Raising a lower bound one three-body moment at a time: 6 electrons in 5 orbitals of dihydroxycarbene

Dihydroxycarbene (CH₂O₂, SMILES O[C]O, with its heavy atoms numbered from the left). Bond lengths in Å: O1–H4 0.99. We keep 6 electrons in 5 localized RHF/6-31G* orbitals, and freeze the other 18. Filled in the mean field: 1 = σ(O1–H4), 2 = p(O1), 3 = sp(C). Empty: 4 = p(C), 5 = σ*(O1–H4).

Let a_p and b_p remove an up and a down electron from orbital p, and E_pq = a_p†a_q + b_p†b_q. Then H = Σ h_pq E_pq + ½ Σ (pq|rs) (E_pq E_rs − δ_qr E_ps) is defined by these rounded integrals, with h_pq = h_qp and (pq|rs) = (qp|rs) = (rs|pq). Any others are set to zero. That can drop small repulsion integrals, apart from their mean field, which we add to h. With that and the rounding, this H is only a model of the active space. Energies are in millihartree.
h11 = −3510, h22 = −3132, h33 = −2300, h44 = −2172, h55 = −2271, h13 = 103, h15 = −461, h24 = 211, h35 = 30
(11|11) = 825, (11|22) = 610, (11|33) = 270, (11|44) = 343, (11|55) = 700, (22|22) = 706, (22|33) = 332, (22|44) = 414, (22|55) = 530, (33|33) = 651, (33|44) = 522, (33|55) = 259, (44|44) = 566, (44|55) = 314, (55|55) = 670
(12|12) = 47, (13|13) = 4, (14|14) = 8, (15|15) = 182, (23|23) = 7, (24|24) = 70, (25|25) = 21, (34|34) = 71, (35|35) = 13, (45|45) = 5
(11|13) = −6, (11|15) = 93, (11|24) = −111, (11|35) = −39, (22|13) = −21, (22|15) = 159, (22|24) = −115, (22|35) = −15, (33|13) = −12, (33|15) = 38, (33|24) = 64, (33|35) = 58, (44|13) = −14, (44|15) = 58, (44|24) = 50, (44|35) = 33, (55|15) = 25, (55|24) = −90, (55|35) = −39
(12|14) = −18, (12|23) = −2, (12|25) = 25, (12|34) = 4, (12|45) = −11, (13|15) = −18, (14|25) = −10, (14|34) = −4, (14|45) = 5, (15|24) = −47, (15|35) = 7, (23|25) = −2, (23|34) = 19, (23|45) = 3, (24|35) = 16, (25|34) = 2, (25|45) = −9, (34|45) = 8

E₀ is the lowest energy of this finite-basis H for N↑ = 3 up and N↓ = 3 down electrons. Write u_p = a_p†a_p and d_p = b_p†b_p for the occupations. ⟨H⟩ is linear in the moments, the expectation values of normal-ordered products, which make up the reduced density matrices (RDMs). As H is real, we can take the state to be real, so that a product and its adjoint have the same moment. We also average every state over exchanging up and down, so that ⟨d1⟩ = ⟨u1⟩ and so on. Minimizing ⟨H⟩ over all values of the moments that meet a chosen set of necessary conditions is a semidefinite program, and gives a lower bound (the variational 2-RDM method, or bootstrap).

The N-representability conditions that we impose are:
- Sum rules: ⟨(N↑ − 3)X⟩ = ⟨(N↓ − 3)X⟩ = 0, where X is 1, a_p†a_q or b_p†b_q.
- Products of occupations have the moments of some probability distribution over determinants. Any other moment has the box bounds ±0.5.
- The square O†O has ⟨O†O⟩ ≥ 0 for every real combination O of the operators in a chosen basis, so that their moment matrix ⟨A†B⟩ is positive semidefinite. It has a block for each way of changing N↑ and N↓, up to exchanging them: a†a (with b†b and 1), a†b, aa, ba, a†a†, a†b†, a and a†. Complete blocks give the P (pair), Q (hole pair) and G (particle–hole) conditions.

This H is small enough to diagonalize, so we do that first. To make a trial state, we take the main kets of the exact lowest state, and optimize and round their amplitudes. This trial state, which we don't normalize, gives an upper bound. In its kets, pq creates the singlet pair a_p†b_q† + a_q†b_p†, and pp creates a_p†b_p†.
ψ = 500|11 22 33⟩ − 52|11 22 44⟩ − 44|22 33 55⟩ − 25|11 33 44⟩ + 9|11 24 33⟩ + 9|15 24 33⟩ − 8|11 24 35⟩ − 6|11 33 55⟩ + 5|22 44 55⟩ − 4|12 33 45⟩ + 4|13 22 55⟩ − 3|11 22 55⟩ − 3|15 33 44⟩ + 2|33 44 55⟩
Its energy is U ≈ −11002.343, and its correlation energy, counted from its first ket, is 32. The orbitals hold 1.98, 1.99, 1.98, 0.03 and 0.02 electrons. By the gap we mean U minus the lower bound, and by a gain or loss a rise or fall of the lower bound.

Let T be a product that moves one or two electrons, and let Π project on a pattern of occupations of some spin orbitals that T leaves alone, its spectators. The Cauchy–Schwarz inequality gives |⟨ΠT⟩| ≤ √(⟨ΠT†T⟩⟨ΠTT†⟩), which is the condition from a 2×2 moment matrix. For T = a1†a2, say, T†T = u2(1 − u1) and TT† = u1(1 − u2). So the right side has the probabilities of the determinants that ΠT acts on and leads to, and our distribution gives both. With one spectator for a T that moves two electrons, or two for a T that moves one, the left sides for all the patterns share a single new three-body moment z: the average of T times the spectators' occupations. Each confines z to an interval, and if the intervals don't meet, the minimizer is ruled out.

We start with these operators in the basis:
Complete blocks: a†a, a†b
The bound is then −11012.43.

At each step we add one three-body moment with its inequalities. A candidate's conflict is the highest lower end of its intervals minus the lowest upper end, which is never positive in a true state. We work it out for every new moment whose patterns can all occur. Where it is positive, we shortlist the moments with the largest conflicts, the best by a cheap score that uses ψ, and a few at random. We try each candidate by solving again, and keep the best. Those that we show or work through are picked afterwards: the winner, and a random sample of the others. Choices are made before rounding, and ties or very near ties are broken arbitrarily. Gains, losses and computed bounds follow from the rounded gaps, so a very small gain or loss shows as zero. Moments, matrix entries, weights and other diagnostics are each rounded from unrounded values, so they can disagree in the last digits, or show as zero when small. Numbers are computed in floating point unless they are called proved. Proved bounds are rounded outwards, and the windows between them come from the printed numbers, as do percentages. By the minimizer we mean the optimal moments, taken near their analytic centre if they aren't unique.

Step 1. The gap is 10.09. We try 16 candidates, and show 9.
The off-diagonal moments that lower the minimizer's energy most, relative to ψ, are ⟨d3a3†a5⟩ = −0.033 (−0.001 in ψ; coefficient 232 in ⟨H⟩, counting every term with this moment), ⟨a2†b2†b4a4⟩ = −0.10 (−0.05 in ψ; coefficient 140 in ⟨H⟩), ⟨d2a2†a4⟩ = 0.031 (0.018 in ψ; coefficient −460 in ⟨H⟩) and ⟨a1†b1†b5a5⟩ = −0.102 (−0.087 in ψ; coefficient 364 in ⟨H⟩).
The minimizer's likeliest determinants, leaving out mirror images, have these probabilities (and in ψ): u1u2u3d1d2d3 0.97 (0.98), u1u2u4d1d3d4 0.0046 (0.0000), u2u3u5d2d3d5 0.0037 (0.0076), u2u4u5d2d4d5 0.0029 (0.0001), u1u4u5d2d4d5 0.0020 (0.0000), u1u2u3d1d3d4 0.0012 (0.0003), u1u3u4d1d4d5 0.0010 (0.0000).
(a) Take T = a2†b2†b4a4 and z = ⟨u1T⟩. The minimizer has ⟨T⟩ = −0.097 (−0.05 in ψ; coefficient 140 in ⟨H⟩).
For u1 = 1, |z| ≤ √(0.00202 × 0.97) = 0.044.
For u1 = 0, |⟨T⟩ − z| ≤ √(0 × 0.0040) = 0.000, so −0.097 ≤ z ≤ −0.097.
The conflict is 0.053, and adding z gains 0.92.
(b) Take T = a3†b3†b4a4 and z = ⟨u5T⟩. The minimizer has ⟨T⟩ = −0.117 (−0.102 in ψ; coefficient 142 in ⟨H⟩).
For u5 = 1, |z| ≤ √(0.0069 × 0.0040) = 0.005.
For u5 = 0, |⟨T⟩ − z| ≤ √(0 × 0.97) = 0.000, so −0.117 ≤ z ≤ −0.117.
The conflict is 0.112, and adding z gains 3.35.
Other candidates:
T | spectators | conflict | gain
a1†b1†b4a4 | u5 | 0.076 | 0.81
a1†b1†b5a5 | u3 | 0.031 | 0.88
a2†b2†b4a4 | u5 | 0.064 | 2.22
a2†b2†b5a5 | u1 | 0.062 | 0.41
a3†b3†b4a4 | u2 | 0.048 | 2.59
a3†b3†b5a5 | u4 | 0.085 | 1.38
a1†b4†b2a5 | u3 | 0.0010 | 0.01
We keep T = a3†b3†b4a4 with spectator u5.

Step 2. The gap is 6.74. We try 15 candidates, and show 11.
(a) Take T = a2†b2†b4a4 and z = ⟨u1T⟩. The minimizer has ⟨T⟩ = −0.076 (−0.049 in ψ; coefficient 140 in ⟨H⟩).
For u1 = 1, |z| ≤ √(0.00182 × 0.97) = 0.042.
For u1 = 0, |⟨T⟩ − z| ≤ √(0.0013 × 0.0050) = 0.003, so −0.079 ≤ z ≤ −0.073.
The conflict is 0.031, and adding z gains 0.52.
(b) Take T = a2†b2†b5a5 and z = ⟨u4T⟩. The minimizer has ⟨T⟩ = −0.065 (−0.01 in ψ; coefficient 42 in ⟨H⟩).
For u4 = 1, |z| ≤ √(0.0025 × 0.010) = 0.005.
For u4 = 0, |⟨T⟩ − z| ≤ √(0 × 0.97) = 0.000, so −0.065 ≤ z ≤ −0.065.
The conflict is 0.060, and adding z gains 1.32.
Other candidates:
T | spectators | conflict | gain
a1†a3 | u2, d4 | 0.0023 | 0.04
a3†a5 | d2, d3 | 0.022 | 0.12
a1†b1†b4a4 | u5 | 0.067 | 0.69
a1†b1†b5a5 | u2 | 0.014 | 0.46
a1†b1†b5a5 | u4 | 0.021 | 0.72
a1†b2†b4a5 | u4 | 0.019 | 0.02
a2†b2†b4a4 | u5 | 0.056 | 1.30
a3†b3†b5a5 | u1 | 0.052 | 0.56
a3†b3†b5a5 | u4 | 0.052 | 0.85
We keep T = a2†b2†b5a5 with spectator u4.

Step 3. The gap is 5.42. We try 15 candidates, and show 7.
Off the diagonal, the energy is lowered most by ⟨d3a3†a5⟩ = −0.024 (−0.001 in ψ; coefficient 232 in ⟨H⟩), ⟨d2a2†a4⟩ = 0.026 (0.018 in ψ; coefficient −460 in ⟨H⟩), ⟨d1a2†a4⟩ = 0.024 (0.017 in ψ; coefficient −444 in ⟨H⟩) and ⟨a1†b1†b5a5⟩ = −0.096 (−0.087 in ψ; coefficient 364 in ⟨H⟩).
(a) Take T = a2†b2†b4a4 and z = ⟨u3T⟩. The minimizer has ⟨T⟩ = −0.068 (−0.049 in ψ; coefficient 140 in ⟨H⟩).
For u3 = 1, |z| ≤ √(0.00074 × 0.97) = 0.027.
For u3 = 0, |⟨T⟩ − z| ≤ √(0.00074 × 0) = 0.000, so −0.068 ≤ z ≤ −0.068.
The conflict is 0.041, and adding z gains 0.97.
(b) Take T = a3†b3†b5a5 and z = ⟨u2T⟩. The minimizer has ⟨T⟩ = −0.045 (−0.01 in ψ; coefficient 26 in ⟨H⟩).
For u2 = 1, |z| ≤ √(0 × 0.97) = 0.000.
For u2 = 0, |⟨T⟩ − z| ≤ √(0 × 0.0029) = 0.000, so −0.045 ≤ z ≤ −0.045.
The conflict is 0.045, and adding z gains 0.30.
Other candidates:
T | spectators | conflict | gain
a1†a2†a5a4 | d5 | 0.021 | 0.11
a1†b1†b5a5 | u4 | 0.018 | 0.43
a2†b2†b4a4 | u5 | 0.042 | 0.93
a3†b3†b5a5 | u4 | 0.045 | 0.67
a3†b5†b3a5 | u2 | 0.0012 | 0.09
We keep T = a2†b2†b4a4 with spectator u3.

Step 4. The gap is 4.45. We try 16 candidates, and show 6.
The minimizer's likeliest determinants, leaving out mirror images, have these probabilities (and in ψ): u1u2u3d1d2d3 0.97 (0.98), u1u2u4d1d2d4 0.011 (0.011), u2u3u5d2d4d5 0.0036 (0.0000), u1u3u4d1d3d4 0.0028 (0.0024), u1u2u3d1d3d4 0.0011 (0.0003), u1u2u5d1d3d4 0.0009 (0.0002), u2u3u5d2d3d5 0.0009 (0.0076).
(a) Take T = a3†a5 and z = ⟨u1d4T⟩. The minimizer has ⟨T⟩ = −0.025 (−0.001 in ψ; coefficient 120 in ⟨H⟩), ⟨u1T⟩ = −0.025 (−0.001 in ψ; coefficient −84 in ⟨H⟩) and ⟨d4T⟩ = 0.000 (−0.00028 in ψ; coefficient 132 in ⟨H⟩).
For u1 = 1 and d4 = 1, |z| ≤ √(0.0018 × 0.0044) = 0.003.
For u1 = 1 and d4 = 0, |⟨u1T⟩ − z| ≤ √(0.0000016 × 0.97) = 0.001, so −0.026 ≤ z ≤ −0.024.
For u1 = 0 and d4 = 1, |⟨d4T⟩ − z| ≤ √(0.00058 × 0) = 0.000, so 0.000 ≤ z ≤ 0.000.
For u1 = 0 and d4 = 0, |⟨T⟩ − ⟨u1T⟩ − ⟨d4T⟩ + z| ≤ √(0.0036 × 0) = 0.000, so 0.000 ≤ z ≤ 0.000.
The conflict is 0.024, and adding z gains 0.08.
(b) Take T = a3†b3†b5a5 and z = ⟨u4T⟩. The minimizer has ⟨T⟩ = −0.054 (−0.01 in ψ; coefficient 26 in ⟨H⟩).
For u4 = 1, |z| ≤ √(0 × 0.0039) = 0.000.
For u4 = 0, |⟨T⟩ − z| ≤ √(0 × 0.97) = 0.000, so −0.054 ≤ z ≤ −0.054.
The conflict is 0.054, and adding z gains 0.75.
Other candidates:
T | spectators | conflict | gain
a3†a5 | u4, d2 | 0.022 | 0.17
a3†a5 | d1, d4 | 0.023 | 0.04
a2†a3†a5a4 | d5 | 0.0021 | 0.00
a1†b1†b4a4 | u5 | 0.058 | 0.53
We keep T = a3†b3†b5a5 with spectator u4.

Step 5. The gap is 3.70. We try 16 candidates, and show 10.
(a) Take T = a3†a5 and z = ⟨u4d4T⟩. The minimizer has ⟨T⟩ = −0.0188 (−0.001 in ψ; coefficient 120 in ⟨H⟩), ⟨u4T⟩ = −0.0012 (−0.0003 in ψ; coefficient 100 in ⟨H⟩) and ⟨d4T⟩ = −0.0007 (−0.0003 in ψ; coefficient 132 in ⟨H⟩).
For u4 = 1 and d4 = 1, |z| ≤ √(0.00192 × 0.0030) = 0.0024.
For u4 = 1 and d4 = 0, |⟨u4T⟩ − z| ≤ √(0.00121 × 0.0022) = 0.0016, so −0.0028 ≤ z ≤ 0.0004.
For u4 = 0 and d4 = 1, |⟨d4T⟩ − z| ≤ √(0.00060 × 0.0017) = 0.0010, so −0.0017 ≤ z ≤ 0.0003.
For u4 = 0 and d4 = 0, |⟨T⟩ − ⟨u4T⟩ − ⟨d4T⟩ + z| ≤ √(0.0000066 × 0.97) = 0.0025, so 0.0144 ≤ z ≤ 0.0194.
The conflict is 0.0141, and adding z gains 0.05.
(b) Take T = a1†b1†b4a4 and z = ⟨u5T⟩. The minimizer has ⟨T⟩ = −0.051 (0.00 in ψ; coefficient 16 in ⟨H⟩).
For u5 = 1, |z| ≤ √(0.0023 × 0.00010) = 0.000.
For u5 = 0, |⟨T⟩ − z| ≤ √(0 × 0.97) = 0.000, so −0.051 ≤ z ≤ −0.051.
The conflict is 0.051, and adding z gains 0.44.
Other candidates:
T | spectators | conflict | gain
a1†a2†a5a4 | d5 | 0.018 | 0.02
a3†a5 | d2, d5 | 0.017 | 0.01
a3†a5 | d4, d5 | 0.018 | 0.03
a1†b1†b5a5 | u3 | 0.0086 | 0.09
a1†b1†b5a5 | u4 | 0.014 | 0.18
a1†b2†b1a4 | u2 | 0.00023 | 0.00
a1†b2†b4a5 | u4 | 0.024 | 0.02
a2†b4†b5a3 | u5 | 0.0013 | 0.01
We keep T = a1†b1†b4a4 with spectator u5.

Step 6. The gap is 3.26. We try 15 candidates, and show 8.
(a) Take T = a1†b2†b4a5 and z = ⟨u4T⟩. The minimizer has ⟨T⟩ = 0.027 (0.0254 in ψ; coefficient −188 in ⟨H⟩).
For u4 = 1, |z| ≤ √(0.00075 × 0.0022) = 0.001.
For u4 = 0, |⟨T⟩ − z| ≤ √(0.000036 × 0.97) = 0.006, so 0.021 ≤ z ≤ 0.033.
The conflict is 0.020, and adding z gains 0.02.
(b) Take T = a2†b3†b5a4 and z = ⟨d4T⟩. The minimizer has ⟨T⟩ = −0.0322 (−0.016 in ψ; coefficient 64 in ⟨H⟩).
For d4 = 1, |z| ≤ √(0.00130 × 0.0022) = 0.0017.
For d4 = 0, |⟨T⟩ − z| ≤ √(0.000364 × 0.970) = 0.0188, so −0.0510 ≤ z ≤ −0.0134.
The conflict is 0.0117, and adding z gains 0.04.
Other candidates:
T | spectators | conflict | gain
a1†a3 | u2, d1 | 0.00071 | 0.01
a1†a2†a5a4 | d5 | 0.017 | 0.02
a3†a5 | u1, d4 | 0.015 | 0.04
a1†b2†b4a5 | d5 | 0.020 | 0.02
a1†b2†b5a4 | u5 | 0.020 | 0.18
a2†b5†b2a5 | u3 | 0.0012 | 0.08
We keep T = a1†b2†b5a4 with spectator u5.

Step 7. The gap is 3.08. We try 14 candidates, and show 9.
The minimizer's likeliest determinants, leaving out mirror images, have these probabilities (and in ψ): u1u2u3d1d2d3 0.97 (0.98), u1u2u4d1d2d4 0.011 (0.011), u2u3u5d2d3d5 0.0052 (0.0076), u1u3u4d1d3d4 0.0023 (0.0024), u1u2u3d1d3d4 0.0022 (0.0003), u1u2u3d2d3d5 0.0011 (0.0000), u2u3u5d2d4d5 0.0010 (0.0000).
(a) Take T = a3†a5 and z = ⟨u4d4T⟩. The minimizer has ⟨T⟩ = −0.0191 (−0.001 in ψ; coefficient 120 in ⟨H⟩), ⟨u4T⟩ = −0.0012 (−0.0003 in ψ; coefficient 100 in ⟨H⟩) and ⟨d4T⟩ = −0.0006 (−0.00028 in ψ; coefficient 132 in ⟨H⟩).
For u4 = 1 and d4 = 1, |z| ≤ √(0.00183 × 0.0030) = 0.0023.
For u4 = 1 and d4 = 0, |⟨u4T⟩ − z| ≤ √(0.00107 × 0.0023) = 0.0016, so −0.0028 ≤ z ≤ 0.0004.
For u4 = 0 and d4 = 1, |⟨d4T⟩ − z| ≤ √(0.00023 × 0.0022) = 0.0007, so −0.0013 ≤ z ≤ 0.0001.
For u4 = 0 and d4 = 0, |⟨T⟩ − ⟨u4T⟩ − ⟨d4T⟩ + z| ≤ √(0.0000140 × 0.97) = 0.0037, so 0.0136 ≤ z ≤ 0.0210.
The conflict is 0.0135, and adding z gains 0.05.
(b) Take T = a1†b2†b4a5 and z = ⟨u4T⟩. The minimizer has ⟨T⟩ = 0.027 (0.0254 in ψ; coefficient −188 in ⟨H⟩).
For u4 = 1, |z| ≤ √(0.0010 × 0.0023) = 0.002.
For u4 = 0, |⟨T⟩ − z| ≤ √(0 × 0.97) = 0.000, so 0.027 ≤ z ≤ 0.027.
The conflict is 0.025, and adding z gains 0.02.
Other candidates:
T | spectators | conflict | gain
a1†a2†a5a4 | d4 | 0.017 | 0.01
a3†a5 | u1, d4 | 0.015 | 0.04
a3†a5 | d2, d5 | 0.011 | 0.01
a2†a3†a5a4 | d2 | 0.015 | 0.03
a1†b1†b5a5 | u4 | 0.0090 | 0.13
a1†b2†b4a5 | d5 | 0.020 | 0.01
a1†b4†b5a2 | d2 | 0.00059 | 0.00
We keep T = a1†b1†b5a5 with spectator u4.

Step 8. The gap is 2.950. We try 15 candidates, and show 10.
Take T = a2†b3†b5a4 and z = ⟨d4T⟩. The minimizer has ⟨T⟩ = −0.030 (−0.016 in ψ; coefficient 64 in ⟨H⟩).
For d4 = 1, |z| ≤ √(0.0016 × 0.0022) = 0.002.
For d4 = 0, |⟨T⟩ − z| ≤ √(0 × 0.97) = 0.000, so −0.030 ≤ z ≤ −0.030.
The conflict is 0.028, and adding z gains 0.080.
Other candidates:
T | spectators | conflict | gain
a1†a3 | d3, d4 | 0.0028 | 0.062
a1†a5 | u4, d1 | 0.0041 | 0.000
a1†a5 | u4, d5 | 0.0041 | 0.000
a3†a5 | u4, d1 | 0.011 | 0.013
a3†a5 | u4, d3 | 0.018 | 0.020
a3†a5 | u4, d5 | 0.018 | 0.019
a3†a5 | d4, d5 | 0.018 | 0.009
a2†a3†a5a4 | d4 | 0.019 | 0.046
a1†b2†b4a5 | u4 | 0.026 | 0.042
We keep T = a2†b3†b5a4 with spectator d4.

Step 9. The gap is 2.870. We try 16 candidates, and show 9.
(a) Take T = a1†a5 and z = ⟨u4d1T⟩. The minimizer has ⟨T⟩ = −0.0036 (0.001 in ψ; coefficient −1844 in ⟨H⟩), ⟨d1T⟩ = −0.0040 (0.001 in ψ; coefficient 372 in ⟨H⟩) and ⟨u4T⟩ = 0.0005 (0.00059 in ψ; coefficient 212 in ⟨H⟩).
For u4 = 1 and d1 = 1, |z| ≤ √(0.00130 × 0.0159) = 0.0045.
For u4 = 1 and d1 = 0, |⟨u4T⟩ − z| ≤ √(0.00046 × 0.00066) = 0.0006, so −0.0001 ≤ z ≤ 0.0011.
For u4 = 0 and d1 = 1, |⟨d1T⟩ − z| ≤ √(0 × 0.97) = 0.0000, so −0.0040 ≤ z ≤ −0.0040.
For u4 = 0 and d1 = 0, |⟨T⟩ − ⟨d1T⟩ − ⟨u4T⟩ + z| ≤ √(0.0082 × 0.00023) = 0.0014, so −0.0013 ≤ z ≤ 0.0015.
The conflict is 0.0039, and adding z gains 0.000.
(b) Take T = a1†b4†b1a4 and z = ⟨u3T⟩. The minimizer has ⟨T⟩ = −0.00069 (−0.0003 in ψ; coefficient 16 in ⟨H⟩).
For u3 = 1, |z| ≤ √(0.00023 × 0.00023) = 0.00023.
For u3 = 0, |⟨T⟩ − z| ≤ √(0.000067 × 0.000067) = 0.00007, so −0.00076 ≤ z ≤ −0.00062.
The conflict is 0.00039, and adding z gains 0.003.
Other candidates:
T | spectators | conflict | gain
a3†a5 | u4, d2 | 0.0087 | 0.042
a3†a5 | u4, d4 | 0.013 | 0.048
a3†a5 | d1, d4 | 0.0094 | 0.013
a3†a5 | d4, d5 | 0.019 | 0.018
a2†a3†a5a4 | d4 | 0.021 | 0.059
a1†b2†b4a5 | u2 | 0.010 | 0.017
a1†b2†b4a5 | d5 | 0.0095 | 0.007
We keep T = a2†a3†a5a4 with spectator d4.

With 9 three-body moments, the bound is −11005.154 and the gap is 2.811. We stop here to keep the program small. This is what each of the earlier moments is now worth:
T | spectators | gain when added | loss if removed now
a3†b3†b4a4 | u5 | 3.35 | 0.98
a2†b2†b5a5 | u4 | 1.32 | 0.81
a2†b2†b4a4 | u3 | 0.97 | 0.72
a3†b3†b5a5 | u4 | 0.75 | 0.58
a1†b1†b4a4 | u5 | 0.44 | 0.36
a1†b2†b5a4 | u5 | 0.18 | 0.31
a1†b1†b5a5 | u4 | 0.13 | 0.135
a2†b3†b5a4 | d4 | 0.080 | 0.093
For comparison, complete P, Q and G conditions with our distribution over determinants but none of these inequalities would leave a gap of 1.960. Adding the T1 and T2 conditions as well, ⟨O†O + OO†⟩ ≥ 0 for every cubic O, would leave 0.291.

The sum-of-squares certificate for the conditions that we chose, rounded to rational numbers and verified in exact arithmetic, proves E₀ ≥ −11005.154.

With the trial state, we have proved −11005.154 ≤ E₀ ≤ −11002.343, a window of 2.811, or 8.8% of ψ's correlation energy. Our earlier diagonalization gave E₀ ≈ −11002.629, so the lower bound is off by 2.525 and the upper by 0.286.